Density-matrix conditions for a 12-site piece of the triangular lattice in the Hubbard model

The sites, with one orbital each, lie on a triangular grid:

 1   2   3       4
       5   6   7   8
         9      10
      11  12

The 17 nearest-neighbour bonds are 1–2–3, 5–6–7–8, 11–12, 2–5, 3–5, 3–6, 4–7, 4–8, 5–9, 6–9, 7–10, 8–10, 9–11 and 9–12. The Hamiltonian is H = −t Σ hᵢⱼ + Σ εᵢnᵢ + U Σ nᵢ↑nᵢ↓, where hᵢⱼ = Σσ (c†ᵢσ cⱼσ + h.c.) hops along a bond. Here t = −1 and U = 6, so energies are in units of |t|. The site energy εᵢ is 1 on site 2, and 0 elsewhere.

We bound E₀, the lowest energy of this finite lattice model with 10 electrons and any spin, by minimizing ⟨H⟩ under conditions that every two-electron density matrix obeys. The dual solutions are verified in interval arithmetic.

Bounds are rounded outwards (lower ones down, upper ones up). Gaps, gains and their percentages come from the printed numbers.

The one-electron levels are −2.114, −1.680, −1.424, −1 (twice), −0.585, −0.222, 0, 1.026, 2.034, 2.593 and 3.373, so 10 free electrons close a shell below a gap of 0.415. The best determinant found, with Sᶻ = 2, gives E₀ ≤ −6.300 and a Lanczos vector of spin 0 over 627,264 determinants gives E₀ ≤ −7.683, a correlation energy of 1.383.

Averaged over spin rotations and the four permutations of the sites that preserve H, the one- and two-electron density matrices have 2967 distinct entries, which fix ⟨H⟩ and are tied by ⟨Σnᵢ⟩ = 10 and ⟨c†c(Σnᵢ − 10)⟩ = 0. Condition D asks for ⟨A†A⟩ ≥ 0 for every combination A of products cc, which gives blocks of 78 singlet and 66 triplet pairs. Alone, it lets all 45 electron pairs take the ground state of two electrons with the one-body terms divided by 9. That energy is at least −0.4099 for a singlet and −0.4216 for a triplet, so E₀ ≥ 45×(−0.4216) = −18.9720. This puts 5.00 electrons in one orbital.

Q does the same for c†c†, and G for c†c less a constant, with 144 charge and 144 spin operators. T1 and T2 ask for ⟨A†A + AA†⟩ ≥ 0 with A made of ccc or of c†cc, in which three-electron terms cancel. Here their terms lie on at most two sites or on one of the 25 connected triples. Symmetry splits the blocks further.

conditions | largest block | seconds | E₀ ≥ | gap/correlation energy
DQ | 57 | 7.4 | −11.427 | 271%
DG | 102 | 10 | −9.127 | 104%
DQG | 102 | 16 | −8.935 | 91%
DQG + T1 | 131 | 16 | −8.664 | 71%
DQG + T2 terms within a bond | 102 | 15 | −8.842 | 84%
DQG + T2 terms on any two sites | 286 | 17 | −8.617 | 68%
DQG + T1 + T2 | 403 | 45 | −8.270 | 42%

The optima found violate the missing conditions by these lowest eigenvalues, for A with a unit vector of coefficients over distinct products of spin orbitals.

optimum | Q (singlet, triplet) | G (charge, spin) | T1 (spin ½, 3/2) | T2 (spin ½, 3/2)
D | −4.0, −1.5 | −20, −5.0 | −3.8, −1.4 | −16, −3.8
DQ | imposed | −0.59, −0.71 | −0.15, −0.062 | −0.66, −0.67
DG | −0.087, −0.010 | imposed | −0.094, −0.025 | −0.091, −0.049
DQG | imposed | imposed | −0.051, −0.0028 | −0.072, −0.050
DQG + T1 | imposed | imposed | imposed | −0.047, −0.046

A most violated T2 operator at the DQG optimum has 3%, 79% and 18% of its weight on one, two and three sites. Of the 0.665 that T1 and T2 gain together, T1 alone brings 41% and T2 within bonds 14%. Taking one block out of DQG lowers its unrounded bound by 1.512 for D's singlets, 0.450 for G's spin block, 0.192 for Q's singlets, 0.060 for G's charge block and 0.053 for D's triplets, and by under 0.001 for Q's triplets. Some of the uncertified optimal moments compare with the symmetry-averaged trial state's as follows.

moment | DQ | DQG | all five | trial state
⟨n₁⟩ | 0.838 | 0.875 | 0.884 | 0.893
⟨n₂⟩ | 0.732 | 0.688 | 0.681 | 0.673
⟨n₃⟩ | 0.823 | 0.841 | 0.839 | 0.788
⟨n₄⟩ | 0.770 | 0.815 | 0.808 | 0.751
⟨n₅⟩ | 0.859 | 0.853 | 0.851 | 0.853
⟨n₁↑n₁↓⟩ | 0.005 | 0.014 | 0.021 | 0.022
⟨n₂↑n₂↓⟩ | 0.005 | 0.019 | 0.029 | 0.032
⟨n₃↑n₃↓⟩ | 0.006 | 0.018 | 0.024 | 0.023
⟨n₄↑n₄↓⟩ | 0.002 | 0.011 | 0.016 | 0.013
⟨n₅↑n₅↓⟩ | 0.013 | 0.028 | 0.041 | 0.056
⟨h₁₂⟩ | −1.257 | −0.942 | −0.936 | −0.964
⟨h₂₃⟩ | −0.816 | −0.701 | −0.675 | −0.669
⟨h₂₅⟩ | −0.593 | −0.652 | −0.679 | −0.670
⟨h₃₅⟩ | −0.526 | −0.426 | −0.437 | −0.496
⟨h₃₆⟩ | −0.636 | −0.665 | −0.652 | −0.608
⟨S₁·S₂⟩ | −0.835 | −0.300 | −0.309 | −0.335
⟨S₂·S₃⟩ | −0.257 | −0.098 | −0.066 | −0.018
⟨S₂·S₅⟩ | −0.126 | −0.090 | −0.091 | −0.062
⟨S₃·S₅⟩ | −0.085 | 0.014 | 0.011 | 0.028
natural occupation 4 | 1.786 | 1.325 | 1.387 | 1.526
natural occupation 5 | 1.453 | 1.209 | 1.190 | 1.484
natural occupation 6 | 0.348 | 0.681 | 0.735 | 0.560
natural occupation 7 | 0.214 | 0.584 | 0.558 | 0.477

As U varies, the first three rungs give these lower bounds.

U | best determinant | trial spin | E₀ ≤ | DQ | DG | DQG | last gap/correlation energy
−4 | −26.071 | 0 | −27.188 | −181.300 | −27.638 | −27.594 | 36%
1 | −12.236 | 0 | −12.447 | −13.041 | −12.520 | −12.493 | 22%
2 | −10.169 | 0 | −10.900 | −12.359 | −11.224 | −11.123 | 31%
4 | −7.537 | 0 | −8.847 | −11.724 | −9.800 | −9.645 | 61%
8 | −5.727 | 0 | −6.979 | −11.255 | −8.767 | −8.536 | 124%
16 | −5.189 | 1 | −5.798 | −10.962 | −8.237 | −7.887 | 343%